Weighted clusters for the spin-1/2 Heisenberg model on a partly triangle-decorated Union Jack lattice, J = (0.5, 1, 0.6)

Spins 1/2 sit on the infinite Union Jack lattice with an extra site joined to both ends of each bond of one kind. Its 2D cell has four sites (A, B, C1, C2), and A(1,0) is A shifted by (1,0) cells. Each cell's ten bonds form three symmetry classes:
class 1, J₁ = 0.5: A–A(1,0), A–A(0,1) (original bonds, making a connected net)
class 2, J₂ = 1: A–C1, A–C1(0,1), A–C2, A–C2(−1,0) (making a connected net)
class 3, J₃ = 0.6: A–B, A–B(−1,0), A–B(0,−1), A–B(−1,−1) (original bonds, making a connected net)
H = Σ J Sᵢ·Sⱼ counts each bond once, with ħ = 1. Bound the ground-state energy per site, e.

Bounds are rounded outwards (lower ones down, upper ones up). Gaps and percentages come from the printed numbers.

Let c₁, c₂, c₃ be the means of ⟨S·S⟩ over each class. Then e = 0.25 c₁ + c₂ + 0.6 c₃. Adding angular momenta shows 4c₂ + 4c₃ ≥ −5/2 on an eight-arm star, c₁ + 2c₃ ≥ −3/4 on a triangle (A, B, A(0,1)) and c₁ + 2c₂ ≥ −3/4 on a triangle (A, C1, A(0,−1)). Multiplying by 0.1375, 0.025 and 0.225 and summing gives e ≥ −0.5313.

Any state bounds e from above. These repeat a unit along the given cell vectors, perhaps with commuting or disjoint gates on top, so that interval arithmetic can evaluate them on the infinite lattice.
optimized unit | repeated by | e ≤
four unentangled spins | (1,0) (0,1) | −0.3375 + 10⁻⁶
four spins with 10 commuting gates exp(−iθSᶻSᶻ), one a bond, in local axes | (1,0) (0,1) | −0.4423
one 16-site cluster | (2,0) (1,−2) | −0.4236
one 16-site cluster joined by three 4-site gates | (2,−2) (1,1) | −0.4478

For Anderson's cluster bound, spread one cell's total couplings, 1 for c₁, 4 for c₂ and 2.4 for c₃, over the matching terms in a cluster, to make an operator W. Averaged over its symmetry copies, ⟨W⟩ = 4e in the ground state, so e ≥ λ/4 for its lowest eigenvalue λ. The weights can be tuned, and other terms added with weights that cancel over equivalent places, since neither changes that average. These are six of 49 clusters tried with tuned weights, each the best trade-off of bound and simplicity in its size range, except V, picked as a weaker contrast:
I, A with five of its twelve neighbours: A, C2(−1,0), A(−1,0), C2, B(−1,0), B(−1,−1)
II, a class-3 bond with six of its twelve neighbours: A, B, A(1,0), A(0,1), C2, C1(0,1), C1, C2(−1,0)
III, a class-3 bond with eight of its twelve neighbours: A, B, A(1,0), A(0,1), C2, C1(0,1), B(−1,0), B(0,−1), C1, C2(−1,0)
IV, A with its twelve neighbours: A, B, B(−1,0), B(0,−1), B(−1,−1), A(1,0), A(−1,0), A(0,1), A(0,−1), C1, C2, C1(0,1), C2(−1,0)
V, B with its four neighbours and eight further sites: B, A, A(1,0), A(0,1), A(1,1), C2, C1(0,1), C2(0,1), C1(1,1), B(1,0), B(−1,0), B(0,1), B(0,−1)
VI, a class-1 square with twelve of its 29 neighbours: A, A(1,0), A(1,1), A(0,1), C2, C1(0,1), C2(0,1), C1(1,1), B(1,0), B(−1,0), B(0,1), B(0,−1), B(1,1), B(1,−1), B(−1,1), B(−1,−1)

The table has certified lower bounds on e, with the number of free weights in brackets. The gap is from a row's best bound to the best trial state's energy, relative to that energy's magnitude, 0.4478.
cluster | sites | bonds by class | equal weights | tuned weights | added pair terms | added four-site terms | gap | seconds
I | 6 | 1+3+4 | −0.5989 | −0.5566 (3) | none free | −0.5565 (6) | 24% | 0.1
II | 8 | 2+6+3 | −0.5770 | −0.5119 (3) | −0.5113 (6) | −0.5108 (24) | 14% | 0.2
III | 10 | 2+6+7 | −0.5337 | −0.4669 (5) | −0.4644 (12) | −0.4643 (117) | 3.7% | 1
IV | 13 | 4+8+12 | −0.5540 | −0.4538 (2) | none free | −0.4537 (5) | 1.3% | 0.9
V | 13 | 4+8+12 | −0.5253 | −0.5252 (1) | −0.5238 (2) | −0.5236 (5) | 17% | 0.9
VI | 16 | 4+8+12 | −0.5257 | −0.5256 (1) | −0.5248 (4) | not run | 17% | 23
On IV, tuned weights close 94% of the gap from −0.5540, added pair terms none and added four-site terms 0.094%. The 13 sites of IV beat the 16 of VI by 0.0711.

Number the sites of IV from 1 to 13. Each row's terms share its weight evenly.
for | terms | equal weight | mean in a ground state of that W | tuned weight
c₁ | 1–6, 1–7, 1–8, 1–9 | 1 | 0.182 | 1
c₂ | 1–10, 1–11, 1–12, 1–13 | 2 | −0.280 | 3.52
c₂ | 6–11, 7–13, 8–12, 9–10 | 2 | −0.586 | 0.48
c₃ | 1–2, 1–3, 1–4, 1–5 | 0.8 | −0.262 | 2.12
c₃ | 2–6, 2–8, 3–7, 3–8, 4–6, 4–9, 5–7, 5–9 | 1.6 | −0.286 | 0.28
Equal weights let c₂ be −0.586 on 6–11 but −0.280 on the equivalent 1–10. Tuning gives these two terms the weights 0.12 and 0.88, and both means become −0.337 in a mixture of the tuned W's lowest states. For total Sᶻ = 1/2, 3/2, 5/2, 7/2, 9/2, W's lowest levels are −1.8155, −1.8155, −1.8145, −1.8143, −1.8136, and no other sector goes below the least of them. With these rounded weights, interval Cholesky factorization proves W ≥ −1.8155, so e ≥ −0.4539. The table's −0.4538 comes from a separate certificate, with the weights tuned to seven decimals.

The best lower bound is the table's entry for IV with added four-site terms, whose certificate isn't printed. So −0.4537 ≤ e ≤ −0.4478, which is 0.1103 to 0.1162 below the unentangled state's −0.3375. Diagonalizing 20 sites with periods (2,−1) (1,2) gives an uncertified −0.4510.
uncertified mean | optimum of cluster IV | best trial state | difference × coefficient in e
c₁ | 0.1712 | 0.1641 | −0.0018
c₂ | −0.3354 | −0.3369 | −0.0015
c₃ | −0.2685 | −0.2532 | 0.0092
The last column adds up to 0.0059, which is cluster IV's gap.

Retuning cluster IV, without added terms, at other values of J₃ gives these bounds, beside its uncertified means:
J₃ | e ≥ | c₁ | c₂ | c₃
0 | −0.3299 | 0.11 | −0.36 | −0.01
0.2 | −0.3596 | 0.13 | −0.35 | −0.19
0.4 | −0.4032 | 0.15 | −0.35 | −0.24
0.8 | −0.5095 | 0.19 | −0.33 | −0.29
1 | −0.5687 | 0.20 | −0.32 | −0.30
1.4 | −0.6943 | 0.22 | −0.30 | −0.32
Used as a trial state at another J₃, the original ground state has energy e + (c₃)(J₃ − 0.6), which can't be below that row's bound. Since e ≤ −0.4478, J₃ = 1 gives c₃ ≥ (−0.5687 + 0.4478)/0.4 ≥ −0.303 and J₃ = 0.4 gives c₃ ≤ (−0.4032 + 0.4478)/(−0.2) ≤ −0.223.